28 spin-polarized electrons in a two-dimensional parabolic dot

N = 28 spin-polarized electrons have H = Σ½(pᵢ² + rᵢ²) + ΣV(rᵢⱼ) on ℝ², in oscillator units, with V = 1/r for each of 378 pair distances r. The ratio of the oscillator length to the effective Bohr radius is thus 1. E is the ground-state energy.

Bounds are rounded outwards (lower ones down, upper ones up), and the constants in the Onsager bound in the safe direction. Gaps come from the printed numbers.

Filling shells gives 1 × 1 + 2 × 2 + 3 × 3 + 4 × 4 + 5 × 5 + 6 × 6 + 7 × 7 = 140 for V = 0, of which 139 is internal. Keeping fractions x of the internal kinetic energy and y of the trap leaves 139√(xy).

Tangent: convexity in r² gives 1/r ≥ 3/(2 × 3.8) − r²/(2 × 3.8³). Over 378 pairs that uses 28 × 1/3.8³ = 0.51028 of the trap, so E ≥ 1 + 139√0.48972 + 567/3.8, at least 247.48.

Pairs: give them 0.02 of the kinetic energy and 0.51 of the trap, as 0.04p²/28 + 0.51r²/56 + 1/r each. Its levels are certified to be at least 0.4010 in odd states. So E ≥ 1 + 139√(0.98 × 0.49) + 378 × 0.4010 ≥ 248.90. Giving them everything, as Hall and Post do, yields 214.00.

Onsager: centre a countercharge 28 on the centre of mass, ρ = 0, with surface density ∝ √(4.9² − ρ²). In the plane its potential is at least 21π(1 − ρ²/48.02)/4.9, and its self-energy is 235.2π/4.9. Spreading each electron on a sphere of radius 4.9/√84 costs at most √84/4.9. As field energy is positive, ΣV + 0.56077 × ½Σρᵢ² ≥ 1 × (226.194 − 52.373) up to rounding, so E ≥ 1 + 139√0.43923 + 173.821, at least 266.94.

From above, take the closed-shell determinant at internal frequency Ω. By relative quanta q, with 1/r in units of √(πΩ/2):
q | pairs | ⟨1/r⟩ | product
1 | 24311/256 | 1/2 | 47.482
3 | 27139/256 | 3/8 | 39.754
5 | 10983/128 | 5/16 | 26.814
7 | 7119/128 | 35/128 | 15.208
9 | 7035/256 | 63/256 | 6.763
11 | 2079/256 | 231/1024 | 1.832
The sum is 137.853, so the energy is 1 + 69.5(Ω + 1/Ω) + 172.773√Ω, and Ω = 0.62 gives E ≤ 292.23.

Relative to the shift 292.23 − 140, the gaps are 29% for the tangent, 28% for pairs and 17% for Onsager, so 266.94 ≤ E ≤ 292.23.

For other N:
N | free | tangent point | tangent bound | radius | Onsager | Ω | upper
14 | 50 | 3.15 | 80.74 | 4.2 | 81.86 | 0.68 | 92.16
27 | 133 | 3.8 | 233.62 | 4.9 | 251.18 | 0.63 | 275.39
29 | 148 | 3.85 | 262.27 | 4.95 | 283.67 | 0.62 | 310.19
56 | 396 | 4.65 | 760.68 | 5.9 | 865.59 | 0.57 | 926.26